Sturmian bounds for H₇⁶⁺ as a piece of the diamond lattice

Nuclei 1–7, each of charge 1, are fixed at (0,0,0), (0,2,2), (1,1,1), (2,2,0), (3,3,1), (4,2,2) and (4,4,0), in units of 0.6/√3. An electron in ℝ³, at distances r₁, …, r₇ from them, has H = −½Δ − 1/r₁ − … − 1/r₇ in atomic units. We enclose its ground energy E.

Bounds are rounded outwards (lower ones down, upper ones up), and the ratios Mv/v up for E's lower bound and down for its upper one. Gaps and percentages of −E come from the printed bounds.

The point group C₂ makes the sites within {1,7}, {2,6} and {3,5} equivalent. The table gives the distances Rᵢⱼ, the potential of the other charges Zⱼ, and ⟨H⟩ (rounded up) in each nucleus's own 1s orbital. Distances, overlaps and matrices are shown rounded, but used unrounded.
site | to 1 | to 2 | to 3 | to 4 | to 5 | to 6 | to 7 | Σ Zⱼ/Rᵢⱼ | 1s energy
1 | 0 | 0.980 | 0.6 | 0.980 | 1.51 | 1.70 | 1.96 | 5.47 | −4.43
2 | 0.980 | 0 | 0.6 | 0.980 | 1.15 | 1.39 | 1.70 | 5.89 | −4.66
3 | 0.6 | 0.6 | 0 | 0.6 | 0.980 | 1.15 | 1.51 | 7.55 | −5.08
4 | 0.980 | 0.980 | 0.6 | 0 | 0.6 | 0.980 | 0.980 | 7.42 | −5.17
Site 4 gives E ≤ −5.17, and merging all 7 units of charge gives E ≥ −24.5.

In the inner product of −½Δ + k²/2, k/rᵢ = Σₙ Pᵢₙ/n, where Pᵢₙ projects on the n² Sturmians of shell n about site i (hydrogen orbitals, all with exponent k). So H ≥ −k²/2 exactly when K = Σ ZᵢPᵢₙ/n is at most k (Birman–Schwinger). Past shell N, replacing 1/n by 1/(N+1) raises K and gives a lower bound on E, while replacing it by 0 gives an upper bound. As Σₙ Pᵢₙ = 1, either leaves a finite matrix.

For N = 1, K ≤ 3.5 + ½Σ ZᵢPᵢ₁, and that sum's nonzero eigenvalues are those of Mᵢⱼ = S(Rᵢⱼ)Zⱼ, with the overlap S(R) = (1+kR)e^(−kR). For a positive v, the top one lies between the least and greatest (Mv)ᵢ/vᵢ (Collatz–Wielandt). At k = 4.4, S(0.6) = 0.260, S(0.980) = 0.071, S(1.15) = 0.039, S(1.39) = 0.016, S(1.51) = 0.010, S(1.70) = 0.0048 and S(1.96) = 0.0017. Here are M, with its columns summed over equivalent sites, and a v:
M | 1,7 | 2,6 | 3,5 | 4 | v | Mv/v
1 | 1.002 | 0.076 | 0.270 | 0.071 | 2 | 1.590
2 | 0.076 | 1.016 | 0.298 | 0.071 | 2 | 1.647
3 | 0.270 | 0.298 | 1.071 | 0.260 | 3 | 1.710
4 | 0.143 | 0.143 | 0.520 | 1 | 3 | 1.710
So K ≤ 3.5 + 1.710/2 ≤ 4.4, and E ≥ −9.68.
For the upper bound, K ≥ Σ ZᵢPᵢ₁. At k = 2.65, S(0.6) = 0.528, S(0.980) = 0.268, S(1.15) = 0.193, S(1.39) = 0.119, S(1.51) = 0.091, S(1.70) = 0.061 and S(1.96) = 0.034. Here are M, with its columns summed over equivalent sites, and a v:
M | 1,7 | 2,6 | 3,5 | 4 | v | Mv/v
1 | 1.034 | 0.329 | 0.620 | 0.268 | 2 | 2.695
2 | 0.329 | 1.119 | 0.721 | 0.268 | 2 | 2.931
3 | 0.620 | 0.721 | 1.268 | 0.528 | 3 | 2.689
4 | 0.536 | 0.536 | 1.056 | 1 | 3 | 2.771
So K reaches 2.689 ≥ 2.65, and E ≤ −3.51125.

More shells, with k tuned, give these bounds in interval arithmetic. Only functions invariant under C₂ are needed, as the ground state is positive.
N | functions | tail 7/(N+1) | lower | upper | gap/(−E) | time
1 | 4 | 7/2 | −9.46 | −3.65 | 80% | 40 ms
2 | 18 | 7/3 | −7.60 | −5.70 | 26% | 40 ms
3 | 50 | 7/4 | −7.33 | −6.80 | 7.3% | 50 ms
4 | 106 | 7/5 | −7.28 | −7.13 | 2.1% | 70 ms
6 | 320 | 1 | −7.253 | −7.224 | 0.40% | 0.2 s
8 | 716 | 7/9 | −7.249 | −7.237 | 0.17% | 0.6 s
11 | 1774 | 7/12 | −7.2463 | −7.2418 | 0.062% | 5.5 s
From N = 6 to 11 the gap falls like N^−3.1. The upper bound passes site 4's −5.17 by N = 2. An uncertified Ritz calculation in 337 Gaussians gives −7.2444.

A cut only misprices the weight beyond it. Here, uncertified, are the N = 11 trial state's weights ⟨Pᵢₙ⟩ in percent, the Gaussians' ⟨1/rᵢ⟩ = −∂E/∂Zᵢ, and the same derivative of the N = 2 lower bound.
site | n=1 | 2 | 3 | 4 | 5 | n>5 | ⟨1/rᵢ⟩ | at N=2
1 | 9.2 | 28.4 | 35.2 | 17.9 | 5.3 | 4.0 | 1.03 | 1.23
2 | 15.4 | 37.5 | 32.9 | 9.8 | 2.4 | 2.0 | 1.21 | 1.36
3 | 38.9 | 39.2 | 16.2 | 3.8 | 1.0 | 0.9 | 1.63 | 1.81
4 | 46.6 | 42.7 | 8.8 | 1.0 | 0.4 | 0.5 | 1.78 | 1.89
So ⟨−½Δ⟩ ≈ −7.244 + 2×1.03 + 2×1.21 + 2×1.63 + 1.78 ≈ 2.3. Cutting only some sites from 8 shells to 2 drops the lower bound from −7.249 to −7.409 for {1,7} (2.2% of −E), −7.333 for {2,6} (1.2%), −7.284 for {3,5} (0.48%) and −7.256 for {4} (0.097%).

Multiplying every length by t, at N = 8, with the nuclear repulsion U ≥ 22.62/t:
t | E | gap/(−E) | E + U at least
0.25 | [−15.8185, −15.8117] | 0.043% | 74.6
0.5 | [−11.2296, −11.2218] | 0.070% | 34.0
0.75 | [−8.7792, −8.7700] | 0.10% | 21.3
1 | [−7.249, −7.237] | 0.17% | 15.3
1.25 | [−6.197, −6.183] | 0.23% | 11.8
1.5 | [−5.427, −5.411] | 0.30% | 9.65
2 | [−4.371, −4.351] | 0.46% | 6.93
E rises with t (Lieb–Simon), so each row's lower bound holds out to the next, starting from −24.5 at t = 0. That keeps E + U above hydrogen's −0.5 for all t ≤ 2.